Spectral gap of a quantum graph with ten vertices and 17 wires

The wires are AC, AD, CF, CI, DE, FI of length 1; BD, DH, EI, FJ of length 2; AB, BE, CJ, EG, FH, GH, GJ of length 3. The Hamiltonian is −d²/dx², with ψ continuous and outgoing slopes that add up to zero at each vertex, so λ₁ = 0. Bound the gap λ₂. Does deleting a wire raise it or lower it?

Bounds are rounded outwards (lower ones down, upper ones up). Percentages and ratios come from the printed bounds.

No single cut disconnects the graph, so rearrangement compares it with a ring of the same length 35: λ₂ ≥ 4π²/1225 ≥ 0.0322.

From above, take ψ linear on each wire, with A = 4, B = 10, C = −1, D = 5, E = 4, F = −3, G = −6, H = −2, I = −1, J = −8.

wire | ℓ | ∫ψ′² | ∫ψ | ∫ψ²
AB | 3 | 12 | 21 | 156
AC | 1 | 25 | 3/2 | 13/3
AD | 1 | 1 | 9/2 | 61/3
BD | 2 | 25/2 | 15 | 350/3
BE | 3 | 12 | 21 | 156
CF | 1 | 4 | −2 | 13/3
CI | 1 | 0 | −1 | 1
CJ | 3 | 49/3 | −27/2 | 73
DE | 1 | 1 | 9/2 | 61/3
DH | 2 | 49/2 | 3 | 38/3
EG | 3 | 100/3 | −3 | 28
EI | 2 | 25/2 | 3 | 26/3
FH | 3 | 1/3 | −15/2 | 19
FI | 1 | 4 | −2 | 13/3
FJ | 2 | 25/2 | −11 | 194/3
GH | 3 | 16/3 | −12 | 52
GJ | 3 | 4/3 | −21 | 148
all | 35 | 533/3 | 1/2 | 2668/3

With its mean removed, λ₂ ≤ (533/3)/(2668/3 − (1/2)²/35) = 74620/373517 ≤ 0.1998.

On all such functions, ∫ψ′² − 0.18∫ψ² has the diagonal (2.033, 0.6867, 2.973, 2.64, 1.627, 2.413, 0.46, 0.6867, 2.26, 0.6867) and the off-diagonals −1.03 for ℓ = 1, −0.56 for ℓ = 2 and −0.4233 for ℓ = 3. Of its pivots 2.03, 0.599, 2.37, 0.847, −1.81, 2.12, 0.545, 0.889, 1.42, 0.239, one is negative, so these functions' gap exceeds 0.18. The rest of a general ψ vanishes at the vertices, adds its energy without a cross term, and costs at least π²/9. By Cauchy–Schwarz, 1/λ₂ ≤ 1/0.18 + 9/π², so λ₂ ≥ 0.1546. Dividing the wires into equal elements, the same two arguments give:

length | nodes | lower | upper | width/upper | time
1 | 28 | 0.1776 | 0.1809 | 1.8% | 2 ms
1/2 | 63 | 0.17807 | 0.17888 | 0.45% | 6 ms
1/4 | 133 | 0.17818 | 0.17839 | 0.12% | 10 ms
1/8 | 273 | 0.178207 | 0.178259 | 0.029% | 50 ms

On a wire of length ℓ, a solution of energy k² is fixed by its end values, which allows an exact count. The number of levels below k² is Σ⌊kℓ/π⌋ plus the number of negative Gaussian pivots of the vertex matrix with diagonal Σ cot kℓ and off-diagonals −1/sin kℓ.

Here every kℓ is below π, so only the pivots count.

k | pivots, A to J | count
0.42215 | 4.77, 1.29, 5.52, 1.50, −8.50, 4.87, 1.05, 1.53, 3.04, 0.00027 | 1
0.42216 | 4.77, 1.29, 5.52, 1.50, −8.50, 4.87, 1.05, 1.53, 3.04, −0.00011 | 2

The count alone gives 0.1782106 ≤ λ₂ ≤ 0.1782191, and its lower bound is 5.5 times the first one.

Deleting a wire removes both a connection and some length. The same count is repeated for each wire.

deleted | trial ψ at its vertices | new λ₂ ≥ | new λ₂ ≤ | change of midpoint
EG | 4, −6 | 0.13446 | 0.13447 | −25%
CJ | −1, −8 | 0.16885 | 0.16886 | −5.3%
DH | 5, −2 | 0.12891 | 0.12892 | −28%
AB | 4, 10 | 0.19223 | 0.19224 | +7.9%
BE | 10, 4 | 0.19108 | 0.19109 | +7.2%
AC | 4, −1 | 0.10713 | 0.10714 | −40%
BD | 10, 5 | 0.17649 | 0.17650 | −0.97%
EI | 4, −1 | 0.15131 | 0.15132 | −15%
FJ | −3, −8 | 0.16281 | 0.16282 | −8.6%
GH | −6, −2 | 0.17007 | 0.17008 | −4.6%
CF | −1, −3 | 0.17060 | 0.17061 | −4.3%
FI | −3, −1 | 0.16796 | 0.16797 | −5.8%
GJ | −6, −8 | 0.16176 | 0.16177 | −9.2%
AD | 4, 5 | 0.17757 | 0.17758 | −0.36%
DE | 5, 4 | 0.17676 | 0.17677 | −0.81%
FH | −3, −2 | 0.17862 | 0.17863 | +0.23%
CI | −1, −1 | 0.17824 | 0.17826 | +0.02%

Among these, the largest rise is 7.9%, for AB, and the largest fall is 40%, for AC.